Proving Temple's hypothesis for ¹Σ⁺, ³Σ⁺ and ³Π in Li₂H⁵⁺ (line, R = 2 bohr)

Two electrons move in the continuum around fixed nuclei: Li(1), Li(2) and H lie on a line in that order, with spacing R, where R = 2. In atomic units Ĥ = h₁ + h₂ + 1/r₁₂, with h = −∇²/2 − 3/r_Li(1) − 3/r_Li(2) − 1/r_H. Energies omit the nuclear repulsion, 3/2 + 9/2 + 3/4 = 6.75. The point group is C∞v, of whose rotations about the z axis only multiples of 45° are used to sort the states. In each of the sectors ¹Σ⁺ (totally symmetric), ³Σ⁺ and ³Π (transforming like x), the levels are E₀ ≤ E₁ ≤ …, with each multiplet counted once. How much repulsion must a bound on E₁ keep for Temple's inequality to bound E₀?

Bounds are rounded outwards (lower ones and ρ down, upper ones up). Gaps and widths come from the printed numbers, and the gaps are rounded up.

For a normalized ψ of K symmetrized correlated Gaussians, λ = ⟨Ĥ⟩ is an upper bound and r = (Ĥ − λ)ψ is the residual. If λ < ρ ≤ E₁, then (Ĥ − E₀)(Ĥ − ρ) ≥ 0, which gives Temple's E₀ ≥ λ − ‖r‖²/(ρ − λ). Even with half its kinetic energy, h is certified to stay above −12.9. So with T the electrons' kinetic energy and any s > 0, Ĥ + c ≥ (T + s)/2 for c = 25.8 + s/2. Dividing the product by Ĥ + c discounts the residual's short wavelengths, and gives the weighted bound E₀ ≥ λ − μ(ρ + c)/(ρ − λ) for a certified μ ≥ 2⟨r|(T + s)⁻¹|r⟩. Both norms are rounded up far enough to cover the rounding of λ.

The states of h below −1.52 are counted by the eigenvalues above 1 of its Birman–Schwinger kernel. Expanding that in 1518 Sturmians, with a bound on the rest, shows that eigenvalue number 19 is at most 0.96, so there are only 18: 8×σ + 4×π + δ. Gaussian orbitals |i⟩ approximate those, and 2×π + 5×σ more, marked °, allow for correlation. Bounds on their residuals prove h ≥ Σ eᵢ|i⟩⟨i| − 1.52(1 − P), where P projects on all 27. These are the main ones used below, with their radius about the centre of charge, their mean inverse distance from each kind of centre (which shows where they sit) and their e:

orbital | √⟨r²⟩ | ⟨1/r_Li(1)⟩ | ⟨1/r_Li(2)⟩ | ⟨1/r_H⟩ | e
1σ | 0.879 | 0.75 | 2.71 | 0.47 | −6.538
2σ | 1.45 | 2.75 | 0.81 | 0.28 | −6.236
3σ | 1.42 | 0.85 | 0.91 | 0.47 | −3.195
1π | 1.57 | 0.63 | 0.76 | 0.36 | −3.016
4σ | 2.1 | 0.40 | 0.85 | 0.83 | −2.854
2π | 2.0 | 0.68 | 0.62 | 0.36 | −2.407
3π | 2.9 | 0.36 | 0.48 | 0.41 | −1.728
7σ | 2.9 | 0.44 | 0.51 | 0.41 | −1.637
8σ | 3.3 | 0.39 | 0.51 | 0.34 | −1.579
6π° | 2.2 | 0.81 | 0.95 | 0.34 | −0.553
12σ° | 2.3 | 0.44 | 1.13 | 0.88 | −0.459
13σ° | 2.0 | 0.59 | 2.68 | 0.45 | −0.242

Without repulsion a configuration has its bare energy, the sum of its e. A state with an electron outside P is only known to lie above −6.538 − 1.52 = −8.058, a ceiling on every bound from these orbitals. Bazley's projection restores part of the repulsion: by Cauchy–Schwarz, 1/r₁₂ is at least the operator that is (Q r₁₂ Q)⁻¹ on a set Q of configurations and 0 elsewhere, so that replacement lowers every level. A bound is set either by an eigenvalue of the matrix inside Q or by something left outside. Q starts from the lowest two configurations. Each later step adds the lowest one outside if that holds the bound down, and otherwise the one that gains most at that step. The first few give a certificate: with their bare energies D on a diagonal and a rounded matrix M ≥ Q r₁₂ Q, completing squares in D + M⁻¹ − x leaves as many negative ones as there are eigenvalues below x. That is done with the exact M⁻¹ and shown rounded, without terms under 0.0005, and rounding M and x can leave it a little below the table's row for the same configurations. The conclusions use each table's last row, and not these short certificates. Each table also shows how far below λ the two bounds on E₀ fall with that ρ, rounded up.

¹Σ⁺ has 13·14/2 (σ⊗σ) + 6·7/2 (π⊗π) + 1·2/2 (δ⊗δ) = 113 configurations. With K = 256 (51 s), λ = −12.2855351, ‖r‖² = 0.391, s = 5, c = 28.3 and μ = 2.78×10⁻⁶.

added to Q | its bare energy | ρ set by | ρ | ρ − λ | Temple gap | weighted gap
nothing |  | 1σ 2σ | −12.774 | −0.4884649 | no bound | no bound
(1σ)² | −6.538 − 6.538 = −13.076 | (2σ)² | −12.472 | −0.1864649 | no bound | no bound
1σ 2σ | −6.538 − 6.236 = −12.774 | Q's matrix | −12.306 | −0.0204649 | no bound | no bound
(2σ)² | −6.236 − 6.236 = −12.472 | Q's matrix | −11.617 | 0.6685351 | 0.585 | 0.0000694
1σ 4σ | −6.538 − 2.854 = −9.392 | Q's matrix | −11.586 | 0.6995351 | 0.559 | 0.0000665
1σ 13σ° | −6.538 − 0.242 = −6.780 | Q's matrix | −11.564 | 0.7215351 | 0.542 | 0.0000645
1σ 8σ | −6.538 − 1.579 = −8.117 | Q's matrix | −11.541 | 0.7445351 | 0.526 | 0.0000626
all 113 |  | Q's matrix | −11.412 | 0.8735351 | 0.448 | 0.0000538

In this order it takes three configurations to lift ρ above λ. For the first three, with x = −11.619:

rows of M | rows of M⁻¹, to four decimals | diagonal of D + M⁻¹ − x
0.969  −0.442  0.251 | 1.2108  0.2965  −0.1682 | −0.2462
−0.442  1.544  −0.460 | 0.2965  0.8236  0.3057 | −0.3314
0.251  −0.460  0.996 | −0.1682  0.3057  1.1876 | 0.3346

The quadratic form is about 0.335(v₃ − 0.503v₁ + 0.914v₂)² − 0.611(v₂ − 0.737v₁)² + 0.0011v₁². Outside Q nothing is below 1σ 3σ at −9.733, so E₁ ≥ −11.619, against the table's −11.617.

³Σ⁺ has 13·12/2 (σ⊗σ) + 6·5/2 (π⊗π) = 93 configurations. With K = 256 (52 s), λ = −12.25517952, ‖r‖² = 0.376, s = 5, c = 28.3 and μ = 1.24×10⁻⁶.

added to Q | its bare energy | ρ set by | ρ | ρ − λ | Temple gap | weighted gap
nothing |  | 1σ 3σ | −9.733 | 2.52217952 | 0.150 | 0.00000913
1σ 2σ | −6.538 − 6.236 = −12.774 | 1σ 3σ | −9.733 | 2.52217952 | 0.150 | 0.00000913
1σ 3σ | −6.538 − 3.195 = −9.733 | 2σ 3σ | −9.431 | 2.82417952 | 0.134 | 0.00000829
2σ 3σ | −6.236 − 3.195 = −9.431 | 1σ 4σ | −9.392 | 2.86317952 | 0.132 | 0.00000819
1σ 4σ | −6.538 − 2.854 = −9.392 | Q's matrix | −9.103 | 3.15217952 | 0.120 | 0.00000756
1σ 7σ | −6.538 − 1.637 = −8.175 | Q's matrix | −9.094 | 3.16117952 | 0.119 | 0.00000754
1σ 12σ° | −6.538 − 0.459 = −6.997 | 2σ 4σ | −9.090 | 3.16517952 | 0.119 | 0.00000753
all 93 |  | Q's matrix | −9.051 | 3.20417952 | 0.118 | 0.00000745

Dropping the repulsion already gives ρ > λ. For the first three, with x = −9.102:

rows of M | rows of M⁻¹, to four decimals | diagonal of D + M⁻¹ − x
2.046  −0.095  −0.272 | 0.5002  0.0330  0.0746 | −3.1718
−0.095  1.583  −0.063 | 0.0330  0.6347  0.0264 | 0.0037
−0.272  −0.063  1.852 | 0.0746  0.0264  0.5518 | 0.2228

The quadratic form is about −3.172(v₁ − 0.010v₂ − 0.024v₃)² + 0.225(v₃ + 0.121v₂)² + 0.0008v₂². Outside Q nothing is below 1σ 4σ at −9.392, so E₁ ≥ −9.392.

³Π has 13·6 (σ⊗π) + 6·1 (π⊗δ) = 84 configurations. With K = 256 (72 s), λ = −8.92935, ‖r‖² = 0.682, s = 5, c = 28.3 and μ = 6.03×10⁻⁵. This ψ also reaches ³Φ, which Bazley's bound puts above −8.058.

added to Q | its bare energy | ρ set by | ρ | ρ − λ | Temple gap | weighted gap
nothing |  | 2σ 1π | −9.252 | −0.32265 | no bound | no bound
1σ 1π | −6.538 − 3.016 = −9.554 | Q's matrix | −8.982 | −0.05265 | no bound | no bound
2σ 1π | −6.236 − 3.016 = −9.252 | 1σ 2π | −8.945 | −0.01565 | no bound | no bound
1σ 2π | −6.538 − 2.407 = −8.945 | Q's matrix | −8.737 | 0.19235 | 3.55 | 0.00614
2σ 3π | −6.236 − 1.728 = −7.964 | Q's matrix | −8.730 | 0.19935 | 3.43 | 0.00592
3σ 2π | −3.195 − 2.407 = −5.602 | Q's matrix | −8.726 | 0.20335 | 3.36 | 0.00581
2σ 6π° | −6.236 − 0.553 = −6.789 | Q's matrix | −8.723 | 0.20635 | 3.31 | 0.00573
all 84 |  | Q's matrix | −8.709 | 0.22035 | 3.10 | 0.00537

In this order it takes three configurations to lift ρ above λ. For the first three, with x = −8.738:

rows of M | rows of M⁻¹, to four decimals | diagonal of D + M⁻¹ − x
1.748  −0.082  −0.263 | 0.5854  0.0342  0.0776 | −0.2306
−0.082  1.928  −0.231 | 0.0342  0.5276  0.0628 | 0.0136
−0.263  −0.231  2.085 | 0.0776  0.0628  0.4964 | 0.2894

The quadratic form is about 0.289(v₃ + 0.268v₁ + 0.217v₂)² − 0.251(v₁ − 0.069v₂)² + 0.0012v₂². Outside Q nothing is below 2σ 2π at −8.643, so E₁ ≥ −8.738, against the table's −8.737.

Below, E₀ is enclosed by λ and the smallest gap. Separate Ritz calculations bound E₁ from above. The width of E₀'s enclosure is given relative to the ionization energy (the ion's ground energy, from a separate trial function, less this level's upper bound: −6.536 + 12.285 = 5.749 for ¹Σ⁺, −6.536 + 12.255 = 5.719 for ³Σ⁺, −6.536 + 8.929 = 2.393 for ³Π).

sector | leading configurations of E₀ → E₁ (uncertified) | E₀ | width | E₁ | E₁ − E₀
¹Σ⁺ | 1σ 2σ (57%) → (1σ)² (65%) | [−12.2855889, −12.2855351] | 0.00094% | [−11.412, −11.254] | [0.873, 1.032]
³Σ⁺ | 1σ 2σ (over 99%) → 1σ 3σ (85%) | [−12.25518697, −12.25517952] | 0.00013% | [−9.051, −9.032] | [3.204, 3.224]
³Π | 1σ 1π (93%) → 2σ 1π (89%) | [−8.93472, −8.92935] | 0.22% | [−8.709, −8.694] | [0.220, 0.241]

The second Ritz value of ψ's Gaussians, −8.978 in ³Σ⁺ and −8.692 in ³Π, is above E₁ and would be a false ρ. The lowest triplet is ³Σ⁺, as the same methods give ³Π ≥ −8.93472 and at least −8.058 in every other sector.